A waveguide of width 3 with two bulges

x | 0 | 2 | 6 | 7 | 10 | 12 | 15 | 17 | 19
ceiling | 3 | 1 | 4 | 6 | 6 | 3 | 3 | 5 | 3
floor | 0 | 0 | 0 | 0 | 0 | 0 | 0 | 0 | 0

Two hard walls run straight between these heights, and level beyond them. Bound the eigenvalues λₙ of −∇² below the continuum.

Bounds are rounded outwards (lower ones down, upper ones up), and all levels with the potential V are rounded down. Gaps and percentages come from the printed numbers, and those over 300% keep two significant digits.

The continuum's edge is π²/9 = 1.096623. A cross-section of width w costs at least V = π²/w², so the lowest level of −f″ + Vf is a lower bound. Trial states f(x) times the local transverse ground state instead see W = V + (π²(a² + ab + b²)/3 + (a − b)²/4)/w², where a and b are the floor's and ceiling's slopes. So every level of −f″ + Wf is an upper bound (Born–Huang).

x | w | a, b | Ww²
0 to 2 | 3 to 1 | 0, −1 | 4π²/3 + 1/4 = 13.41
2 to 6 | 1 to 4 | 0, 3/4 | 19π²/16 + 9/64 = 11.86
6 to 7 | 4 to 6 | 0, 2 | 7π²/3 + 1 = 24.03
7 to 10 | 6 | 0, 0 | π² = 9.870
10 to 12 | 6 to 3 | 0, −3/2 | 7π²/4 + 9/16 = 17.83
12 to 15 | 3 | 0, 0 | π² = 9.870
15 to 17 | 3 to 5 | 0, 1 | 4π²/3 + 1/4 = 13.41
17 to 19 | 5 to 3 | 0, −1 | 4π²/3 + 1/4 = 13.41

At the energy edge − κ², the solution that decays on the left starts with f′/f = κ. By Sturm, a level lies lower exactly if f has a node or ends with f′/f < −κ. In unit steps, integrate with each step's least V at κ = 0.83, and with its largest W at κ = 0.67. The integration carries unrounded values.

to x | w there | least V | f′/f | largest W | f′/f
1 | 2 | 1.097 | 0.830 | 3.352 | 1.594
2 | 1 | 2.467 | 1.392 | 13.409 | 3.570
3 | 7/4 | 3.223 | 1.667 | 11.861 | 3.349
4 | 5/2 | 1.579 | 1.136 | 3.873 | 1.826
5 | 13/4 | 0.934 | 0.805 | 1.898 | 1.177
6 | 4 | 0.617 | 0.571 | 1.123 | 0.786
7 | 6 | 0.274 | 0.270 | 1.502 | 0.901
8 | 6 | 0.274 | 0.101 | 0.274 | 0.233
9 | 6 | 0.274 | −0.035 | 0.274 | −0.155
10 | 6 | 0.274 | −0.181 | 0.274 | −0.708
11 | 9/2 | 0.274 | −0.397 | 0.881 | −1.438
12 | 3 | 0.487 | −0.520 | 1.982 | node
13 | 3 | 1.097 | 0.079 | 1.097 | –
14 | 3 | 1.097 | 0.604 | 1.097 | –
15 | 3 | 1.097 | 0.782 | 1.097 | –
16 | 4 | 0.617 | 0.565 | 1.490 | –
17 | 5 | 0.395 | 0.352 | 0.838 | –
18 | 4 | 0.395 | 0.250 | 0.838 | –
19 | 3 | 0.617 | 0.361 | 1.490 | –

The first ends above −0.83 with no node, so no level is below 0.4077. The second has a node, so λ₁ ≤ 0.6478. These and finer steps give these levels, where with V only the first is a bound:

step | levels with V | with W
1 | 0.4176, 0.6931, 0.8034 | 0.6384
1/4 | 0.4436, 0.7656, 0.8766 | 0.5729, 1.0125
1/32 | 0.4531, 0.7915, 0.9027 | 0.5586, 0.9760

Cutting off a lead 1.5 widths down with a Robin wall of coefficient κ leaves a tail that costs at least its threshold minus κ². So λₙ is at least the smaller of that and the cut region's n-th level, which finite elements bound by Lehmann–Goerisch. The same functions, with tails that decay at the rate κ, give upper bounds. Binding is the edge minus the upper bound.

n | κ | lower | upper | binding/edge | gap/binding
1 | 0.7562 | 0.524660 | 0.524662 | 52.2% | 0.00035%
2 | 0.4561 | 0.888465 | 0.888472 | 19.0% | 0.0034%
3 | 0.231 | 1.04321 | 1.04323 | 4.87% | 0.037%

Neumann cuts at x = 0 and 19 leave level 4 at or above 1.271, so exactly three levels lie below the edge. Of the binding energies of the first three, in steps of 1/32, V gives 113%, 147% and 360%, and W gives 94%, 58% and nothing.